Stretching zero-point energy of 1,2-oxathietane

Consider the 4 bonds to hydrogen of 1,2-oxathietane (SMILES C1CSO1), in one puckered conformation, leaving out all other motion: 1 is C–H (1.100 Å, a = 1.97 Å⁻¹); 2 is C–H (1.099 Å, a = 1.95 Å⁻¹); 3 is C–H (1.106 Å, a = 1.99 Å⁻¹); 4 is C–H (1.103 Å, a = 1.96 Å⁻¹). With Δrᵢ a bond's extension and aᵢ its Morse parameter, let xᵢ = aᵢΔrᵢ ∈ ℝ, pᵢ = −i∂/∂xᵢ and yᵢ = 1 − exp(−xᵢ). Wilson's kinetic matrix and B3LYP/def2-SVP force constants, rounded and without couplings under 0.4%, give symmetric matrices g and f. In cm⁻¹, H = p·gp + y·fy, with

p·gp = 70.4p₁² + 68.9p₂² + 71.8p₃² + 69.7p₄² − 3.7p₁p₂ − 3.5p₃p₄,
y·fy = 34200y₁² + 35400y₂² + 32100y₃² + 34000y₄² + 460y₁y₂ + 700y₃y₄.

Bound its lowest eigenvalue E. All claims are about this model, not about experiment.

Bounds, including any figure marked "at least", are rounded outwards (lower ones down, upper ones up); within lower bounds, ε and d·η/2 are rounded up, and the bonds' energies down, while the full N is shrunk slightly. The percentages below come from the printed numbers.

Uncoupled, each bond would be a Morse oscillator with energy √(gᵢᵢfᵢᵢ) − gᵢᵢ/4, in all 1534.0701 + 1544.5240 + 1500.2002 + 1521.9905 = 6100.7848. Since |2gᵢⱼpᵢpⱼ| ≤ ε(gᵢᵢpᵢ² + gⱼⱼpⱼ²) for ε = |gᵢⱼ|/√(gᵢᵢgⱼⱼ), and likewise for f, paying for the cross terms leaves the shares (0.973, 0.973, 0.975, 0.975) of the gᵢᵢ and (0.993, 0.993, 0.989, 0.989) of the fᵢᵢ. So E ≥ 1508.08 + 1518.35 + 1473.28 + 1494.67 = 5994.38, and with one quantum in bond 3 the next level is at least 8835.94.

Completing a square with any vector field F(x) gives p·gp ≥ div F − F·g⁻¹F. Take F = N(y − η) for a matrix N with diagonal d, so that div F = Σdᵢ(1 − yᵢ), and put η = f⁻¹d/2. What remains is a quadratic form, and

E ≥ tr N − d·η/2 whenever f − Nᵀg⁻¹N ⪰ 0.

For N = diag(1535.9, 1546, 1507.1, 1528.3) that matrix has the pivots 668, 1.20, 446, 2.86, and E ≥ 6117.3 − 68.40. The choice N = √(gf) makes the matrix vanish. Its trace is half the sum of the harmonic frequencies 3026.8, 3080.3, 3087.4, 3145.6, which before their rounding is at least 6170.0792. It has d = (1551.46, 1561.54, 1517.91, 1539.18) and η = (0.0225, 0.0219, 0.0234, 0.0224), whose unrounded values give d·η/2 ≤ 69.5801. A rounded version that passes the test exactly is N = [1551.45, −15.84, 0, 0; −15.23, 1561.53, 0, 0; 0, 0, 1517.9, −11.24; 0, 0, −10.4, 1539.17], which gives 6100.470.

From above, take the product of exp(−bᵢ(1 − mᵢ)xᵢ + bᵢyᵢ), with b = (22.04, 22.67, 21.14, 22.09) and means ⟨y⟩ = m = (0.0225, 0.0219, 0.0234, 0.0224). Its energy is 3015.990 (kinetic) + 3015.873 (variances) + 69.522 (m·fm). Ritz's method multiplies it by polynomials in y. Each distance below is to the best opposite bound, 6100.506104 or 6100.506105, relative to the anharmonic correction 69.5801.

method | bound | distance | time
N diagonal | ≥ 6048.90 | 74% | 30 ms
N on bonds that meet (8 entries) | ≥ 6100.4991 | 0.010% | 20 ms
N full (16 entries) | ≥ 6100.4991 | 0.010% | 3 ms
degree 0 (1 function) | ≤ 6101.39 | 1.3% | 30 ms
degree 2 (15 functions) | ≤ 6100.520 | 0.020% | 30 ms
degree 4 (70 functions) | ≤ 6100.506119 | 2.2×10⁻⁵% | 30 ms
degree 6 (210 functions) | ≤ 6100.506105 | 1.4×10⁻⁶% | 40 ms

Temple's inequality, with the variance 0.001151 at degree 6 and the next level's bound 8835.94, gives E ≥ 6100.506104. That beats the full N. So 6100.506104 ≤ E ≤ 6100.506105 for 1,2-oxathietane, and the uncoupled value is too high by at least 0.27.

Forcing some entries of N to zero, and maximizing its trace again, shows what the 5 kinds of pair with the largest |NᵢⱼNⱼᵢ| are worth; the loss is the fall in the lower bound. Couplings are relative to the geometric mean of the diagonal, and the correlation of the y's is the Ritz state's.

pairs | bonds | in g | in f | correlation | loss
(1,2) | C–H, C–H | −0.027 | 0.007 | −0.016 | 30
(3,4) | C–H, C–H | −0.025 | 0.011 | −0.018 | 21
(1,3) | C–H, C–H | 0 | 0 | −1×10⁻¹¹ | <0.3
(1,4) | C–H, C–H | 0 | 0 | −1×10⁻¹¹ | <0.3
(2,3) | C–H, C–H | 0 | 0 | −1×10⁻¹¹ | <0.3

For other masses, recalculate the full N, and the Ritz value at degree 6 with b and m adapted to the new g. A deuteron on bond 1 makes g₁₁ = 37.97 and 5696.2528 ≤ E ≤ 5696.2604. A deuteron on bond 2 makes g₂₂ = 37.12 and 5692.7797 ≤ E ≤ 5692.7874. A deuteron on bond 3 makes g₃₃ = 38.71 and 5705.0828 ≤ E ≤ 5705.0903. A deuteron on bond 4 makes g₄₄ = 37.6 and 5699.5168 ≤ E ≤ 5699.5243. In this model deuterium therefore prefers bond 2 (C–H), by at least 3.4 cm⁻¹.

Gaps and ratios use the printed bounds unless stated. Intermediate decimals and uncertified values are each rounded from full precision. The final lower bound is from Temple's inequality. The rounded N that is printed proves less.